6 to 105 fermions held together by an exponential well

N identical fermions move in the three-dimensional continuum at zero total momentum, with H = Σpᵢ²/2m + Σv(rᵢⱼ) over all pairs and v(r) = −12 exp(−r). Units are ħ = m = 1. They have three spin states. Bound the bottom E of the spectrum when these hold 2 + 2 + 2, 3 + 3 + 3, 9 + 9 + 9 or 35 + 35 + 35 particles.

Bounds are rounded outwards (lower ones down, upper ones up), with each boson energy in the summary rounded up. Gaps come from the printed numbers.

Pairs. At zero total momentum H is the sum over pairs of ap² + v with a = 2/N (Hall–Post), so an even pair is above that operator's lowest even level, and an odd pair above its lowest odd one (0 if there is none). Even pairs outnumber odd ones by at most Σ(column − row) over the Young diagram whose columns are the spin populations.
Stars. H is also half the sum, over each choice of a central particle, of the others moving independently around it in ap² + v with a = 1/(N − 1) (Lévy-Leblond). They must fill its levels by Pauli's rule. Let Fₙ be the sum of the lowest n states; labels such as 1p count the levels within a partial wave. A spin state with n particles then contributes [(N − n)Fₙ + nFₙ₋₁]/2.
Upper bounds come from determinants of oscillator orbitals, the lowest being exp(−r²/2s), filled in the order x, y, z, xx, xy, xz, yy, …. With Q quanta, their internal kinetic energy is (Q + (3/2)(N − 1))/2s, and their potential energy is a sum of Talmi integrals Iₖ, the means of v in the densities r²ᵏ exp(−r²/2s). As v is concave in r², any tangent α + λr² lies above it, and that solvable problem bounds E from the same side (envelope theory).

N = 2 + 2 + 2. At a = 1/3 the even and odd levels are at least −5.073 and −2.825. The diagram gives 3, so at least 6 of the 15 pairs are odd, and E ≥ 9 × (−5.073) + 6 × (−2.825) ≥ −62.61. At a = 1/5 the lowest states are at or above −5.954 (1s) and −3.864 (1p ×3), so E ≥ 6 F₂ + 3 F₁ = 6 × (−9.818) + 3 × (−5.954) ≥ −76.77. The determinant has Q = 3 and ⟨H⟩ = 5.25/s + (33/4)I₀ + (9/2)I₁ + (9/4)I₂. At s = 0.176, I₀, I₁, … ≈ −6.3825, −5.1167, −4.2841, so ⟨H⟩ ≈ 29.83 − 85.32 and E ≤ −55.49. The tangent at r = 0.823 has α ≈ −7.4377 and λ ≈ 3.2013, so E ≤ 15α + 10.5√(12λ) ≤ −46.48.

N = 3 + 3 + 3. At a = 2/9 the even and odd levels are at least −5.779 and −3.653. The diagram gives 0, so at least 18 of the 36 pairs are odd, and E ≥ 18 × (−5.779) + 18 × (−3.653) ≥ −169.8. At a = 1/8 the lowest states are at or above −6.694 (1s) and −4.778 (1p ×3), so E ≥ 9 F₃ + 4.5 F₂ = 9 × (−16.250) + 4.5 × (−11.472) ≥ −197.9. The determinant has Q = 6 and ⟨H⟩ = 9/s + 15I₀ + 15I₁ + 6I₂. At s = 0.128, I₀, I₁, … ≈ −6.972, −5.772, −4.960, so ⟨H⟩ ≈ 70.3 − 220.9 and E ≤ −150.6. The tangent at r = 0.73 has α ≈ −7.894 and λ ≈ 3.961, so E ≤ 36α + 18√(18λ) ≤ −132.1.

N = 9 + 9 + 9. At a = 2/27 the even and odd levels are at least −7.435 and −5.723. The diagram gives −81, so at least 216 of the 351 pairs are odd, and E ≥ 135 × (−7.435) + 216 × (−5.723) ≥ −2240. At a = 1/26 the lowest states are at or above −8.240 (1s), −6.780 (1p ×3), −5.910 (2s) and −5.610 (1d ×5), so E ≥ 27 F₉ + 13.5 F₈ = 27 × (−56.930) + 13.5 × (−51.320) ≥ −2230. The determinant has Q = 39 and ⟨H⟩ = 39/s + (309/4)I₀ + (633/4)I₁ + (39/4)I₂ + (297/4)I₃ + (63/2)I₄. At s = 0.0612, I₀, I₁, … ≈ −8.196, −7.190, −6.474, −5.916, −5.461, so ⟨H⟩ ≈ 637 − 2445 and E ≤ −1808. The tangent at r = 0.584 has α ≈ −8.646 and λ ≈ 5.729, so E ≤ 351α + 78√(54λ) ≤ −1662.

N = 35 + 35 + 35. At a = 2/105 the even and odd levels are at least −8.964 and −7.751. The diagram gives −1680, so at least 3570 of the 5460 pairs are odd, and E ≥ 1890 × (−8.964) + 3570 × (−7.751) ≥ −44614. At a = 1/104 the lowest states are at or above −9.544 (1s), −8.543 (1p ×3), −7.900 (2s), −7.713 (1d ×5), −7.191 (2p ×3), −6.993 (1f ×7), −6.676 (3s), −6.551 (2d ×5) and −6.353 (1g ×9), so E ≥ 105 F₃₅ + 52.5 F₃₄ = 105 × (−248.770) + 52.5 × (−242.417) ≥ −38848. The determinant has Q = 315 and ⟨H⟩ = 235.5/s + ⟨V⟩. At s = 0.0262, ⟨H⟩ ≈ 8989 − 42186 and E ≤ −33197. The tangent at r = 0.471 has α ≈ −9.257 and λ ≈ 7.954, so E ≤ 5460α + 471√(210λ) ≤ −31293.

Summary. The first bound puts every pair in the even level. The gap is between the best lower bound and the upper one, relative to the size of the lower bound.
N | no Pauli rule | parity | stars | upper bound | gap
2 + 2 + 2 | −76.10 | −62.61 | −76.77 | −55.49 | 11% (parity)
3 + 3 + 3 | −208.1 | −169.8 | −197.9 | −150.6 | 11% (parity)
9 + 9 + 9 | −2610 | −2240 | −2230 | −1808 | 19% (stars)
35 + 35 + 35 | −48944 | −44614 | −38848 | −33197 | 15% (stars)
Subtracting the energy of a Gaussian state of as many bosons proves that antisymmetry costs at least −62.61 + 75.36 = 12.75 for N = 6, −169.8 + 206.6 = 36.8 for N = 9, −2230 + 2601 = 371 for N = 27 and −38848 + 48870 = 10022 for N = 105.